A spin-7 Bose gas with collision energies 5, 7, 0, 4, 4, 1, 6, 5: bounds for all particle numbers

N bosons of spin f = 7 share one spatial mode, so each has 15 states. With n_F the number of pairs of total spin F = 0, 2, 4, 6, 8, 10, 12, 14,
H = 5 n₀ + 7 n₂ + 4 n₆ + 4 n₈ + n₁₀ + 6 n₁₂ + 5 n₁₄.
Bound the ground-state energy E_N for every N, and the energy per pair e = lim 2E_N/N².

Bounds are rounded outwards (lower ones down, upper ones up), and the certificate's constant and x_F terms down. Gaps and percentages come from the printed numbers.

The energy per pair is linear in the fractions x_F of pairs with each F, and any condensate bounds it from above. In one Zeeman state the x_F are squared Clebsch–Gordan coefficients, and the energies are about 5 for |7⟩, 5.481 for |6⟩, 3.874 for |5⟩, 4.203 for |4⟩, 4.237 for |3⟩, 3.555 for |2⟩, 4.230 for |1⟩ and 4.209 for |0⟩. The lowest has x = (0, 0, 7938/46189, 420/3553, 660/5681, 4752/37145, 3575/22287, 2002/6555). Among all superpositions of two Zeeman states, the following have the two lowest interior minima. The state √p |5⟩ + √(1 − p) |−5⟩ has at most 3.8739 p² + 3.8739 (1 − p)² + 5.0026 p(1 − p), which is at most 3.188 at p = 1/2. The state √p |5⟩ + √(1 − p) |−2⟩ has at most 3.8739 p² + 3.5551 (1 − p)² + 6.1054 p(1 − p), which is at most 3.365 at p = 19/50. Varying all 15 amplitudes gives e ≤ 3.127, with x ≈ (0.067, 0.001, 0.115, 0.005, 0.150, 0.323, 0.149, 0.190).

For k = 1, …, 14, the rank-k multipole's square, N + 2 Σ R_k(F) n_F with the 6j symbol R_k(F) = 15{7 7 F; 7 7 k}, isn't negative. So G_k = Σ R_k(F) x_F ≥ −1/(N − 1), which tends to 0. Minimizing over the x_F under such conditions bounds e from below. Start from e ≥ 0 at x₄ = 1, and each time impose the violated one that gains most. Only the closest runners-up are named, and bounds come from the unrounded minima.
1. G₆ = (369512 x₀ + 29051 x₂ − 159158 x₄ + 70665 x₆ + 62700 x₈ − 123101 x₁₀ + 147862 x₁₂ + 20449 x₁₄)/369512 is −0.431 there. Imposing G₆ ≥ 0 gives e ≥ 1.505, at x₀ ≈ 0.301 and x₄ ≈ 0.699. In its place, G₁ (which was −0.82) would give 1.080, G₃ (which was −0.14) would give 0.969 and G₁₂ (which was −0.18) would give 0.761.
2. G₁ = (−56 x₀ − 53 x₂ − 46 x₄ − 35 x₆ − 20 x₈ − x₁₀ + 22 x₁₂ + 49 x₁₄)/56 is −0.875 there. Imposing G₁ ≥ 0 gives e ≥ 2.632, at x₀ ≈ 0.185, x₁₀ ≈ 0.592 and x₁₄ ≈ 0.223. In its place, G₁₁ (which was −0.46) would give 2.363, G₃ (which was −0.40) would give 2.322 and G₉ (which was −0.50) would give 1.975.
3. G₁₃ ≈ −x₀ − 0.0956 x₂ + 0.4796 x₄ + 0.2767 x₆ + 0.0569 x₈ + 0.0045 x₁₀ + 0.0001 x₁₂ + 4×10⁻⁷ x₁₄ is −0.182 there. Imposing G₁₃ ≥ 0 gives e ≥ 2.970, at x₀ ≈ 0.052, x₄ ≈ 0.105, x₁₀ ≈ 0.470 and x₁₂ ≈ 0.373. In its place, G₇ (which was −0.29) would give 2.937.
4. G₃ = (−18564 x₀ − 12867 x₂ − 2549 x₄ + 6405 x₆ + 7890 x₈ + 81 x₁₀ − 8567 x₁₂ + 8281 x₁₄)/18564 is −0.237 there. Imposing G₃ ≥ 0 gives e ≥ 3.041, at x₀ ≈ 0.1371, x₄ ≈ 0.2845, x₁₀ ≈ 0.1396, x₁₂ ≈ 0.0223 and x₁₄ ≈ 0.4165. In its place, G₂ (which was −0.23) would give 2.993.
5. G₇ = (−8398 x₀ + 1121 x₂ + 2297 x₄ − 3027 x₆ + 2193 x₈ − 1531 x₁₀ + 2977 x₁₂ + 169 x₁₄)/8398 is −0.0684 there. Imposing G₇ ≥ 0 gives e ≥ 3.084, at x₀ ≈ 0.067, x₄ ≈ 0.118, x₈ ≈ 0.150, x₁₀ ≈ 0.330, x₁₂ ≈ 0.145 and x₁₄ ≈ 0.190. In its place, G₁₁ (which was −0.19) would give 3.075.
All 14 now hold. As Σ x_F = 1,
5 x₀ + 7 x₂ + 4 x₆ + 4 x₈ + x₁₀ + 6 x₁₂ + 5 x₁₄ ≥ 3.0842 + 5.853 G₆ + 1.526 G₁ + 1.234 G₁₃ + 0.5447 G₃ + 0.6335 G₇ + 5.3108 x₂ + 0.4491 x₆,
so for every N, 3.0842 N(N − 1) − 9.7912 N ≤ 2E_N ≤ 3.127 N(N − 1). This certificate is rounded.

Unrounded, the best condensate has, for k ≤ 8, G₁ ≈ 0, G₂ ≈ 0.0016, G₃ ≈ 0, G₄ ≈ 0.19, G₅ ≈ 0, G₆ ≈ 0.0062, G₇ ≈ 0, G₈ ≈ 0.13. With its energy rounded up to 3.127, the excess of 0.0428 over 3.0842 comes from the certificate's terms (multiplier times value in the unrounded state), led by 5.853·0.00621 for G₆ (85%), 5.3108·0.000533 for x₂ (7%) and 0.4491·0.00538 for x₆ (6%). The other 2% is rounding.

Any q of the bosons have at least the q-particle ground energy, so that energy per pair also bounds e. It can be taken for the plain H, or after subtracting the best multiples of the G_k.
q | levels | e ≥, plain | e ≥, with G_k | gap | time
2 | 8 | 0.000 | 3.084 | 5.1% | 1 ms
3 | 32 | 1.537 | 3.084 | 5.1% | 0.2 s
4 | 126 | 1.855 | 3.084 | 5.1% | 0.6 s
Gaps are shares of 119/30 − 3.127, the gain over the mean pair energy. So 3.084 ≤ e ≤ 3.127. With the energy capped at that upper bound, the linear program proves that the optimal condensate has 0.055 ≤ x₀ and a spin per boson, √(56 G₁), of at most 1.24.

At finite N, the bounds on E_N are:
N | ≥ (same certificate) | ≥ (linear program at this N) | ≤ (diagonalization) | ≤ (condensate)
4 | −1.1 | 4.4 | 11.2 | 18.8
5 | 6.3 | 11.1 | 22.7 | 31.3
6 | 16.8 | 20.6 | 35.3 | 47.0
8 | 47.1 | 51.5 | 72.6 | 87.6